Which operators carry a lower bound: two N–H σ bonds and one lone pair of cytosine with the three bonds at N1 in one plane

Cytosine (C₄H₅N₃O, SMILES Nc1cc[nH]c(=O)n1, with its heavy atoms numbered from the left), with the three bonds at N1 in one plane. Bond lengths in Å: N1–H9, N1–H10 1.00. We keep 6 electrons in 5 localized RHF/6-31G orbitals, and freeze the other 52. Filled in the mean field: 1 = σ(N1–H10), 2 = σ(N1–H9), 3 = p(N1). Empty: 4 = σ*(N1–H10), 5 = σ*(N1–H9).

Let a_p and b_p remove an up and a down electron from orbital p, and E_pq = a_p†a_q + b_p†b_q. Then H = Σ h_pq E_pq + ½ Σ (pq|rs) (E_pq E_rs − δ_qr E_ps) is defined by these rounded integrals, with h_pq = h_qp and (pq|rs) = (qp|rs) = (rs|pq). Any others are set to zero. That can drop small repulsion integrals. With that and the rounding, this H is only a model of the active space. Energies are in millihartree.
h11 = −3601, h22 = −3594, h33 = −3121, h44 = −2454, h55 = −2416, h12 = −202, h14 = −516, h15 = −21, h24 = −20, h25 = −512, h45 = 9
(11|11) = 768, (11|22) = 481, (11|33) = 535, (11|44) = 685, (11|55) = 445, (22|22) = 771, (22|33) = 537, (22|44) = 453, (22|55) = 682, (33|33) = 596, (33|44) = 488, (33|55) = 483, (44|44) = 676, (44|55) = 419, (55|55) = 672
(12|12) = 23, (13|13) = 47, (14|14) = 170, (15|15) = 22, (23|23) = 48, (24|24) = 22, (25|25) = 168, (34|34) = 22, (35|35) = 21, (45|45) = 19
(11|12) = 22, (11|14) = 57, (11|15) = −8, (11|24) = 29, (11|25) = 123, (11|45) = −9, (22|12) = 22, (22|14) = 124, (22|15) = 30, (22|24) = −8, (22|25) = 58, (22|45) = −8, (33|12) = 16, (33|14) = 128, (33|15) = −2, (33|24) = −2, (33|25) = 126, (33|45) = −19, (44|12) = 12, (44|14) = 8, (44|15) = −9, (44|24) = 23, (44|25) = 116, (44|45) = −11, (55|12) = 11, (55|14) = 114, (55|15) = 24, (55|24) = −9, (55|45) = −10
(12|14) = 14, (12|15) = 18, (12|24) = 18, (12|25) = 14, (12|45) = 15, (13|23) = 24, (13|34) = 26, (13|35) = 12, (14|24) = −8, (14|25) = 55, (14|45) = −12, (15|24) = 14, (15|25) = −9, (15|45) = 17, (23|34) = 12, (23|35) = 26, (24|25) = 2, (24|45) = 17, (25|45) = −11, (34|35) = 7

E₀ is the lowest energy of this finite-basis H for 6 electrons with total spin 0. ⟨H⟩ is linear in the moments γ_pq = ⟨E_pq⟩ and Γ(pq|rs) = ⟨E_pq E_rs⟩ − δ_qr γ_ps, the spin-free one- and two-electron reduced density matrices (RDMs). As H is real, we can take the state to be real, with γ_pq = γ_qp and Γ(pq|rs) = Γ(rs|pq) = Γ(qp|sr). Minimizing ⟨H⟩ over all values of the moments that meet a chosen set of necessary conditions is a semidefinite program, and gives a lower bound (the variational 2-RDM method, or bootstrap).

Our operators are the excitations E_pq, the triplet excitations M_pq = √6 b_p†a_q, the singlet pairs S_pq = b_q a_p + b_p a_q, the triplet pairs T_pq = √6 a_q a_p, the hole pairs S† and T†, and c_p = √2 a_p and c†. The square roots only clear fractions. Averaging a state over all directions of its spin leaves γ and Γ unchanged, so we always do so, for trial states too. Then γ and Γ determine the averages of our operators' products. Normal ordering gives
⟨E_pq†E_rs⟩ = δ_pr γ_qs + Γ(qp|rs)
⟨M_pq†M_rs⟩ = 3δ_pr γ_qs − Γ(qp|rs) − 2Γ(qs|rp)
⟨S_pq†S_rs⟩ = Γ(pr|qs) + Γ(ps|qr)
⟨T_pq†T_rs⟩ = Γ(pr|qs) − Γ(ps|qr)
For holes, add 2δ_pq w_rs + 2δ_rs w_pq − δ_ps w_rq − δ_rq w_ps to each Γ(pq|rs), where w = δ − γ.

The N-representability conditions that we impose are:
- Sum rules, two for the number of electrons and one for the total spin: R = Σ γ_pp − 6, R_pq = Σ_r Γ(pq|rr) − 5γ_pq and V_pq = Σ_r Γ(pr|rq) + γ_pq are zero.
- Box bounds: 0 ≤ γ_pp ≤ 2, 0 ≤ Γ(pp|qq) ≤ 4, and any other γ is within ±1 and Γ within ±2.
- ⟨A†A⟩ ≥ 0 for each single operator A above.
- The square O†O has ⟨O†O⟩ ≥ 0 for every real combination O of the operators in a chosen basis, so that their moment matrix ⟨A†B⟩ is positive semidefinite. It has a block for each type of operator, and the constant 1 counts as type E. Complete blocks give the P (S, T), Q (S†, T†) and G (E, M) conditions.

This H is small enough to diagonalize, so we do that first. To make a trial state, we take the main kets of the exact lowest state, and optimize and round their amplitudes. This trial state, which we don't normalize, gives an upper bound. In its kets, pq creates the singlet pair a_p†b_q† + a_q†b_p†, and pp creates a_p†b_p†.
ψ = 100|11 22 33⟩ − 9|22 33 44⟩ − 8|11 33 55⟩ − 2|14 25 33⟩ − |11 22 44⟩ − |11 22 55⟩ − |12 33 44⟩ − |12 33 55⟩ − |15 24 33⟩ + |33 44 55⟩
Its energy is U ≈ −12554.234, and its correlation energy, counted from its first ket, is 33. The orbitals hold 1.98, 1.99, 2.00, 0.02 and 0.01 electrons. By the gap we mean U minus the lower bound, and by a gain or loss a rise or fall of the lower bound. We also use E₀ to judge our progress and decide when to stop.

We start with all 111 operators in the basis. The bound is then −12555.902, and the gap is 1.668. Adding the T1 and T2 conditions as well, ⟨O†O + OO†⟩ ≥ 0 for every cubic O, would leave 0.761. The question is which of our operators the bound needs, if we let the gap grow to a limit of about 9.4. Choices are made before rounding, and ties or very near ties are broken arbitrarily. Gains, losses and computed bounds follow from the rounded gaps, so a very small gain or loss shows as zero. Moments, matrix entries, weights and other diagnostics are each rounded from unrounded values, so they can disagree in the last digits, or show as zero when small. Numbers are computed in floating point unless they are called proved. Proved bounds are rounded outwards, and the windows between them come from the printed numbers, as do percentages. By the minimizer we mean the optimal moments, taken near their analytic centre if they aren't unique.

Leaving aside the smallest blocks:
block | operators | gap without it | gap with no other block
E | 26 | 38.0 | 38.6
M | 25 | 4.02 | 45.3
S | 15 | 2.486 | 1245
S† | 15 | 3.84 | 924
T | 10 | 1.668 | 5811
T† | 10 | 1.992 | 5636

The dual solution is a certificate: it writes ⟨H⟩ as the bound plus nonnegative terms, such as weighted squares. A term's slack is its value in ψ, so the slacks add up to the gap and show where the bound, or ψ, falls short. In a tight certificate, an operator's square can therefore have a large weight only if the operator nearly annihilates ψ. A certificate's split into squares isn't unique, so squares that we quote in different places can come from different splits.

These are some of the certificate's main squares:
weight | operator | slack
503 | E14 + 0.16 E25 + 0.09 E41 + 0.11 + … | 0.14
485 | E25 + 0.09 E52 − 0.07 E55 + 0.1 + … | 0.15
149 | M22 + 0.95 M55 + 0.89 M11 + 0.81 M44 + … | 0.01
80 | E22 + 0.96 E55 − 0.91 E11 − 0.87 E44 + … | 0.57
80 | M14 + 0.45 M44 + 0.34 M11 + 0.33 M25 + … | 0.05
69 | M25 − 0.44 M44 − 0.44 M11 + 0.17 M55 + … | 0.08
45 | S44 + 0.4 S55 + 0.2 S25 + 0.14 S45 + … | 0.07
38 | S11† + 0.67 S22† + 0.31 S14† + 0.29 S25† + … | 0.05
37 | S55 + 0.22 S14 + 0.09 S22 + 0.08 S45 + … | 0.04
To see why E14 and E41 go together, note that E14|22 33 44⟩ = E41|11 22 33⟩. These kets have amplitudes −9 and 100 in ψ, so they cancel in E14 + 0.09 E41. Its square averages to 0.0020 in ψ, against 0.018 for E14 alone.
Note that E25|11 33 55⟩ = E52|11 22 33⟩. These kets have amplitudes −8 and 100 in ψ, so they cancel in E25 + 0.08 E52. Its square averages to 0.0020 in ψ, against 0.015 for E25 alone.
The sum E22 + E55 counts the electrons in σ(N1–H9) and σ*(N1–H9) together, and that number fluctuates much less than its parts: its variance is 0.00079 in ψ, against 0.027 for E22 alone.

Losses from leaving out sum rules instead: the R_pp → 0.000; the other R_pq → 0.000; the spin rules → 0.033; all but R → 0.125.

We first remove the whole of blocks T, c and c†, which leaves a gap of 1.668. We then try removing each operator in turn, and drop E33, M12, M15, M21, M24, M33, M34, M35, M43, M45, M53, M54, S13, S15, S23, S24, S34, S35, S13†, S23†, S34†, S35†, T12†, T13†, T23†, T34†, T35† and T45†, which add little. That leaves a gap of 1.715. From here we remove one operator at a time. Removing an operator is like adding an infinite ε to its diagonal entry in the moment matrix. As ε grows, the bound falls at the rate Z, the operator's diagonal entry in the certificate's Gram matrix. But Z shrinks as other operators take over, at first over the range r = −Z/(dZ/dε). So Zr is a rough guide to the loss. It is usually too low, and far too low if the others can't take over fully. One extra solve gives Z and r for every operator, from the interior-point solver's Hessian on the central path at a barrier weight of gap/200. The first time, we try every removal by solving again. After that we try the four with the least Zr, five at random, and those that lost least when last tried. We take the one that loses least, and the tables show it with a random sample of the others that we tried.

Next we remove these, with the gap after each: E23 → 1.718; E13 → 1.725; M23 → 1.734; M13 → 1.750.

With 59 operators left, the gap is 1.750. We try 12 removals, and show 5.
operator | Z | r | Zr | loss
E51 | 0.066 | 1.5 | 0.10 | 0.168
E53 | 0.021 | 1.0 | 0.021 | 0.019
S12 | 0.033 | 0.90 | 0.030 | 0.020
S25 | 6.9 | 0.0028 | 0.019 | 0.058
S25† | 23 | 0.0031 | 0.071 | 2.91
We remove E53, which moves an electron from p(N1) to σ*(N1–H9).
The new minimizer has Γ(35|53) = −0.0163 (−0.0144 in ψ; coefficient 21 in ⟨H⟩, counting every term with this moment) and Γ(34|35) = −0.013 (0.000 in ψ; coefficient 14 in ⟨H⟩). For A = E35, B = E34, C = E43 and D = E53,
⟨A†A⟩ = γ55 + Γ(35|53) = 0.00099
⟨A†B⟩ = γ45 + Γ(34|53) = −0.00036, ⟨B†B⟩ = γ44 + Γ(34|43) = 0.00109
⟨A†C⟩ = Γ(34|35) = −0.0130, ⟨B†C⟩ = Γ(34|34) = −0.031, ⟨C†C⟩ = γ33 + Γ(34|43) = 1.98
⟨A†D⟩ = Γ(35|35) = −0.0306, ⟨B†D⟩ = Γ(34|35) = −0.013, ⟨C†D⟩ = Γ(34|53) = 0.00, ⟨D†D⟩ = γ33 + Γ(35|53) = 1.98
So O = A + 0.9B + 0.02C + 0.02D has ⟨O†O⟩ = −0.00052, against 0.00045 in ψ.

Next we remove E43, which leaves a gap of 1.791.

With 57 operators left, the gap is 1.791. We try 13 removals, and show 8.
operator | Z | r | Zr | loss
E32 | 11 | 0.0020 | 0.022 | 0.040
M11 | 79 | 0.00072 | 0.057 | 0.080
M42 | 0.0082 | 3.8 | 0.031 | 0.039
S12 | 0.039 | 0.90 | 0.035 | 0.025
S25 | 6.7 | 0.0029 | 0.019 | 0.058
S15† | 1.3 | 0.014 | 0.018 | 48.0
S24† | 1.3 | 0.014 | 0.018 | 48.0
S33† | 152 | 0.010 | 1.5 | 241.2
We remove S12, which takes a singlet pair from σ(N1–H10) and σ(N1–H9).

Next we remove these, with the gap after each: M42 → 1.868; E31 → 1.925.

With 54 operators left, the gap is 1.925. We try 10 removals, and show 5.
operator | Z | r | Zr | loss
1 | 98 | 0.00025 | 0.025 | 0.054
E11 | 71 | 0.0041 | 0.29 | 0.581
E42 | 0.12 | 2.5 | 0.30 | 0.490
S14 | 6.0 | 0.0036 | 0.022 | 0.049
S24† | 2.0 | 0.012 | 0.024 | 48.0
We remove S14, which takes a singlet pair from σ(N1–H10) and σ*(N1–H10).
The new minimizer has Γ(15|45) = −0.0025 (0.0000 in ψ; coefficient 34 in ⟨H⟩), Γ(25|25) = −0.1736 (−0.159 in ψ; coefficient 168 in ⟨H⟩), Γ(11|44) = 0.0030, Γ(12|42) = 0.000, Γ(14|41) = 0.0005, Γ(22|22) = 1.98 and Γ(55|55) = 0.0161. For O = S55 + 0.8 S14 + 0.1 S22,
⟨O†O⟩ = 2Γ(55|55) + 0.64[Γ(11|44) + Γ(14|41)] + 0.02Γ(22|22) + 3.2Γ(15|45) + 0.4Γ(25|25) + 0.32Γ(12|42) = 0.0322 + 0.0022 + 0.0396 − 0.0080 − 0.0694 + 0.0000 = −0.0034, against 0.0042 in ψ.

Next we remove E32, which leaves a gap of 2.025.

With 52 operators left, the gap is 2.025. We try 12 removals, and show 7.
operator | Z | r | Zr | loss
1 | 78 | 0.00023 | 0.018 | 0.042
M11 | 102 | 0.0012 | 0.12 | 0.176
M55 | 65 | 0.0011 | 0.072 | 0.190
S25 | 5.5 | 0.0045 | 0.025 | 0.063
S55† | 0.50 | 0.43 | 0.22 | 1.30
T15† | 1.9 | 0.040 | 0.076 | 0.112
T24† | 1.4 | 0.045 | 0.063 | 0.090
We remove the constant. That makes E11 matter more: its loss rises from 0.648 to 1.81.
The new minimizer has Γ(15|22) = −0.010 (0.000 in ψ; coefficient 60 in ⟨H⟩). For A = E15, B = E22, C = E55 and D = 1,
⟨A†A⟩ = γ55 + Γ(15|51) = 0.0017
⟨A†B⟩ = Γ(15|22) = −0.0099, ⟨B†B⟩ = γ22 + Γ(22|22) = 3.9650
⟨A†C⟩ = Γ(15|55) = −0.0022, ⟨B†C⟩ = Γ(22|55) = 0.0024, ⟨C†C⟩ = γ55 + Γ(55|55) = 0.0335
⟨A†D⟩ = γ15 = −0.00439, ⟨B†D⟩ = γ22 = 1.98306, ⟨C†D⟩ = γ55 = 0.01746, ⟨D†D⟩ = 1
So O = A + 0.7B + 0.7C − 1.4D has ⟨O†O⟩ = −0.0024, against 0.00078 in ψ.

Next we remove these, with the gap after each: S25 → 2.128; T24† → 2.223.

With 49 operators left, the gap is 2.223. We try 13 removals, and show 7.
operator | Z | r | Zr | loss
E34 | 19 | 0.0040 | 0.076 | 0.240
M31 | 11 | 0.010 | 0.11 | 0.382
M32 | 10 | 0.010 | 0.10 | 0.382
M51 | 0.016 | 4.6 | 0.074 | 0.107
M52 | 0.84 | 1.0 | 0.84 | 1.87
S55 | 34 | 0.0036 | 0.12 | 0.717
T15† | 2.2 | 0.057 | 0.13 | 0.114
We remove M51, which moves an electron from σ(N1–H10) to σ*(N1–H9) and flips its spin.
The new minimizer has Γ(25|25) = −0.176 (−0.159 in ψ; coefficient 168 in ⟨H⟩). For A = M25, B = M52, C = M41 and D = M51,
⟨A†A⟩ = 3γ55 − 2Γ(22|55) − Γ(25|52) = 0.04768
⟨A†B⟩ = −3Γ(25|25) = 0.5267, ⟨B†B⟩ = 3γ22 − 2Γ(22|55) − Γ(25|52) = 5.941
⟨A†C⟩ = −Γ(14|25) − 2Γ(15|24) = 0.062, ⟨B†C⟩ = −2Γ(12|54) − Γ(14|52) = 0.01, ⟨C†C⟩ = 3γ11 − 2Γ(11|44) − Γ(14|41) = 5.94
⟨A†D⟩ = −3Γ(15|25) = −0.082, ⟨B†D⟩ = 3γ12 − 2Γ(12|55) − Γ(15|52) = 0.01, ⟨C†D⟩ = −2Γ(11|45) − Γ(14|51) = 0.01, ⟨D†D⟩ = 3γ11 − 2Γ(11|55) − Γ(15|51) = 5.91
So O = A − 0.09B − 0.01C + 0.01D has ⟨O†O⟩ = −0.00070, against 0.00064 in ψ.

With 48 operators left, the gap is 2.330. We try 15 removals, and show 9.
operator | Z | r | Zr | loss
E34 | 20 | 0.0040 | 0.080 | 0.258
E44 | 76 | 0.017 | 1.3 | 4.50
M22 | 98 | 0.0020 | 0.20 | 0.567
M55 | 69 | 0.0023 | 0.16 | 1.61
S33 | 0.057 | 2.0 | 0.11 | 0.140
S44 | 40 | 0.0041 | 0.16 | 0.69
S15† | 4.2 | 0.013 | 0.055 | 48.1
S45† | 0.10 | 2.5 | 0.25 | 0.97
T15† | 1.8 | 0.054 | 0.10 | 0.079
We remove T15†, which puts a triplet pair into σ(N1–H10) and σ*(N1–H9). That makes E11 matter more: its loss rises from 2.68 to 3.86.
The new minimizer has γ55 = 0.018 (0.015 in ψ). For A = T25† and B = T15†,
⟨A†A⟩ = 6 − 3γ22 − 3γ55 + Γ(22|55) − Γ(25|52) = 0.0009
⟨A†B⟩ = −3γ12 + Γ(12|55) − Γ(15|52) = −0.0118, ⟨B†B⟩ = 6 − 3γ11 − 3γ55 + Γ(11|55) − Γ(15|51) = 0.046
So O = A + 0.2B has ⟨O†O⟩ = −0.0020, against 0.0011 in ψ.

Next we remove these, with the gap after each: S33 → 2.539; T14† → 2.766; T25† → 2.766; S45 → 2.923; E34 → 2.945; E35 → 2.945; S11 → 3.18.

With 40 operators left, the gap is 3.18. We try 9 removals, and show 7.
operator | Z | r | Zr | loss
E21 | 68 | 0.021 | 1.4 | 2.62
M32 | 10 | 0.012 | 0.12 | 0.39
M55 | 71 | 0.0021 | 0.15 | 1.81
S22 | 0.13 | 0.37 | 0.048 | 0.04
S44 | 1.1 | 0.033 | 0.036 | 0.04
S55 | 14 | 0.0035 | 0.049 | 0.04
S24† | 6.0 | 0.018 | 0.11 | 48.2
We remove S22, which takes a singlet pair from σ(N1–H9).
The new minimizer has Γ(45|45) = −0.0038 (0.001 in ψ; coefficient 19 in ⟨H⟩), Γ(24|24) = −0.040 (0.00 in ψ; coefficient 22 in ⟨H⟩), Γ(25|25) = −0.175 (−0.159 in ψ; coefficient 168 in ⟨H⟩), Γ(22|22) = 1.98, Γ(44|44) = 0.017 and Γ(55|55) = 0.0161. For O = S55 + 0.4 S44 + 0.1 S22,
⟨O†O⟩ = 2Γ(55|55) + 0.32Γ(44|44) + 0.02Γ(22|22) + 1.6Γ(45|45) + 0.4Γ(25|25) + 0.16Γ(24|24) = 0.0322 + 0.0054 + 0.0396 − 0.0061 − 0.0700 − 0.0064 = −0.0053, against 0.0091 in ψ.

Next we remove these, with the gap after each: S44 → 3.22; S55 → 3.22.

With 37 operators left, the gap is 3.22. We try 8 removals, and show 5.
operator | Z | r | Zr | loss
E42 | 0.10 | 1.9 | 0.19 | 0.36
M11 | 121 | 0.0023 | 0.28 | 0.53
M31 | 10 | 0.012 | 0.12 | 0.35
S15† | 6.9 | 0.019 | 0.13 | 48.3
S24† | 6.3 | 0.018 | 0.11 | 48.2
We remove M31, which moves an electron from σ(N1–H10) to p(N1) and flips its spin. That makes E11 matter more: its loss rises from 7.81 to 17.73.
The new minimizer has Γ(12|33) = −0.003 (0.007 in ψ; coefficient 32 in ⟨H⟩) and Γ(13|32) = −0.014 (−0.003 in ψ; coefficient 48 in ⟨H⟩). For A = M31 and B = M32,
⟨A†A⟩ = 3γ11 − 2Γ(11|33) − Γ(13|31) = 0.002
⟨A†B⟩ = 3γ12 − 2Γ(12|33) − Γ(13|32) = 0.037, ⟨B†B⟩ = 3γ22 − 2Γ(22|33) − Γ(23|32) = 0.002
So O = A − B has ⟨O†O⟩ = −0.070, against 0.0024 in ψ.

Next we remove these, with the gap after each: M32 → 3.57; E42 → 3.81.

With 34 operators left, the gap is 3.81. We try 11 removals, and show 9.
operator | Z | r | Zr | loss
E14 | 373 | 0.018 | 6.7 | 16.80
E22 | 119 | 0.10 | 12 | 17.73
E25 | 371 | 0.019 | 7.0 | 16.35
E45 | 19 | 0.023 | 0.44 | 40.1
E51 | 0.074 | 2.0 | 0.15 | 0.27
E55 | 106 | 0.043 | 4.6 | 12.53
M11 | 114 | 0.0030 | 0.34 | 0.46
M44 | 60 | 0.0022 | 0.13 | 1.69
S15† | 6.8 | 0.016 | 0.11 | 48.3
We remove E51, which moves an electron from σ(N1–H10) to σ*(N1–H9). That makes S11† matter more: its loss rises from 97.5 to 139.9.
The new minimizer has Γ(14|52) = 0.015 (0.010 in ψ; coefficient 110 in ⟨H⟩) and Γ(25|25) = −0.177 (−0.159 in ψ; coefficient 168 in ⟨H⟩). For A = E25, B = E14, C = E52 and D = E51,
⟨A†A⟩ = γ55 + Γ(25|52) = 0.01964
⟨A†B⟩ = Γ(14|52) = 0.01526, ⟨B†B⟩ = γ44 + Γ(14|41) = 0.0199
⟨A†C⟩ = Γ(25|25) = −0.1773, ⟨B†C⟩ = Γ(14|25) = −0.0853, ⟨C†C⟩ = γ22 + Γ(25|52) = 1.982
⟨A†D⟩ = Γ(15|25) = 0.0288, ⟨B†D⟩ = Γ(14|15) = −0.009, ⟨C†D⟩ = γ12 + Γ(15|52) = 0.003, ⟨D†D⟩ = γ11 + Γ(15|51) = 1.96
So O = A − 0.5B + 0.07C − 0.02D has ⟨O†O⟩ = −0.00034, against 0.00087 in ψ.

With 33 operators left, the gap is 4.08. We try 8 removals, and show 7.
operator | Z | r | Zr | loss
M11 | 119 | 0.0032 | 0.38 | 0.45
M44 | 62 | 0.0024 | 0.15 | 1.69
M55 | 63 | 0.0025 | 0.16 | 1.72
S15† | 7.6 | 0.015 | 0.11 | 48.3
S24† | 8.5 | 0.015 | 0.13 | 48.3
S25† | 45 | 0.0071 | 0.32 | 105.0
S55† | 1.0 | 1.2 | 1.2 | 86.9
We remove M11, which flips the spin in σ(N1–H10).
The new minimizer has Γ(15|51) = −0.018 (−0.014 in ψ; coefficient 22 in ⟨H⟩) and Γ(55|55) = 0.017 (0.013 in ψ). For A = M11 and B = M55,
⟨A†A⟩ = 3γ11 − 3Γ(11|11) = 0
⟨A†B⟩ = −Γ(11|55) − 2Γ(15|51) = 0.0083, ⟨B†B⟩ = 3γ55 − 3Γ(55|55) = 0.007
So O = A − 0.7B has ⟨O†O⟩ = −0.0082, against 0.0048 in ψ.

With 32 operators left, the gap is 4.53. We try 10 removals, and show 8.
operator | Z | r | Zr | loss
E24 | 68 | 0.0050 | 0.34 | 4.45
E25 | 382 | 0.027 | 10 | 18.34
E52 | 4.9 | 1.5 | 7.4 | 14.37
M22 | 39 | 0.011 | 0.43 | 0.66
M44 | 29 | 0.015 | 0.44 | 1.51
M55 | 34 | 0.016 | 0.54 | 1.90
S24† | 7.7 | 0.018 | 0.14 | 48.4
S25† | 41 | 0.0090 | 0.37 | 105.3
We remove M22, which flips the spin in σ(N1–H9).
The new minimizer has Γ(22|44) = 0.029 (0.034 in ψ) and Γ(24|42) = −0.0192 (−0.0175 in ψ; coefficient 22 in ⟨H⟩). For A = M22 and B = M44,
⟨A†A⟩ = 3γ22 − 3Γ(22|22) = 0
⟨A†B⟩ = −Γ(22|44) − 2Γ(24|42) = 0.010, ⟨B†B⟩ = 3γ44 − 3Γ(44|44) = 0.005
So O = A − 0.8B has ⟨O†O⟩ = −0.013, against 0.0051 in ψ.

With 31 operators left, the gap is 5.19. We try 11 removals, and show 6.
operator | Z | r | Zr | loss
E54 | 19 | 0.039 | 0.74 | 41.8
M44 | 29 | 0.013 | 0.38 | 1.61
M55 | 29 | 0.014 | 0.41 | 1.68
S11† | 85 | 0.019 | 1.6 | 143.8
S15† | 13 | 0.0082 | 0.11 | 48.4
S33† | 137 | 0.044 | 6.0 | 703
We remove M44, which flips the spin in σ*(N1–H10). That makes E14 matter more: its loss rises from 18.06 to 90.7.
The new minimizer has Γ(14|44) = 0.012 (0.000 in ψ; coefficient 16 in ⟨H⟩). For A = M14, B = M44 and C = M41,
⟨A†A⟩ = 3γ44 − 2Γ(11|44) − Γ(14|41) = 0.058
⟨A†B⟩ = −3Γ(14|44) = −0.035, ⟨B†B⟩ = 3γ44 − 3Γ(44|44) = 0.008
⟨A†C⟩ = −3Γ(14|14) = 0.59, ⟨B†C⟩ = 3γ14 − 3Γ(14|44) = −0.05, ⟨C†C⟩ = 3γ11 − 2Γ(11|44) − Γ(14|41) = 5.91
So O = A + 0.9B − 0.1C has ⟨O†O⟩ = −0.048, against 0.0047 in ψ.

Next we remove M14, which leaves a gap of 8.53.

Every removal that we try now would take the gap past our limit, so we stop. A check of all the removals shows that the cheapest, of M41, would raise it to 9.66. We end with these 29 operators, for which the bound is −12562.76 and the gap is 8.53:
Block E: all but the constant, E13, E23, E31, E32, E33, E34, E35, E42, E43, E51 and E53
Block M: M25, M41, M52, M55
Block S†: all but S13†, S23†, S34† and S35†

Losses don't add. Two operators that can stand in for each other lose more together than the sum, and two that need each other lose less. We try a random 40 of the 299 pairs that share an orbital or a block. These are the three that lose most relative to the sum, the two that lose least, and two more at random:
A | B | without A | without B | without both
E12 | S14† | 6.13 | 108.5 | 186.7
E15 | S15† | 8.76 | 50.1 | 378
E21 | M52 | 9.50 | 3.48 | 9.94
E24 | S24† | 6.22 | 50.6 | 393
E25 | S15† | 17.98 | 50.1 | 397
M41 | M52 | 1.13 | 3.48 | 3.52
S12† | S25† | 116.9 | 108.1 | 355

For comparison, a greedy search upwards from an empty basis picks these, with the gap after each: E25 and E55 → 5612; E52 → 5297; E14 → 4832; E44 → 4347; E41 → 4039; E45 → 3721; E21 → 3394; E33 → 3095; E11 → 2752; the constant → 2326; E15 → 1901; E24 → 1326; E12 → 1046; E51 → 883; E54 → 787; M13, M23, M34 and M35 → 483; M32 → 291.1; M31 → 193.8; M43 → 124.5; E42 → 80.1; M53 → 39.4; M14, M25, M41 and M52 → 11.90.

The sum-of-squares certificate for the conditions that we chose, rounded to rational numbers and verified in exact arithmetic, proves E₀ ≥ −12562.77. These are some of its main squares:
weight | operator | slack
410 | E14 − 0.3 E44 + 0.23 E25 + 0.12 E41 + … | 1.8
201 | E25 − 0.16 E15 + 0.12 E44 − 0.1 E21 + … | 0.3
160 | S11† − 0.27 S14† + 0.25 S22† + 0.11 S44† + … | 0.5
150 | M25 + 0.31 M55 − 0.1 M52 + … | 0.6
99 | E22 − E11 − 0.95 E44 − 0.93 E21 + … | 1.3
37 | S22† + 0.61 S14† + 0.35 S24† + 0.1 S55† + … | 0.1
Since E14 puts an electron into the nearly full σ(N1–H10), it nearly annihilates ψ, and its square averages to only 0.018 there.

With the trial state, we have proved −12562.77 ≤ E₀ ≤ −12554.23, a window of 8.54, or 26% of ψ's correlation energy. Our earlier diagonalization gave E₀ ≈ −12554.99, so the lower bound is off by 7.78 and the upper by 0.76.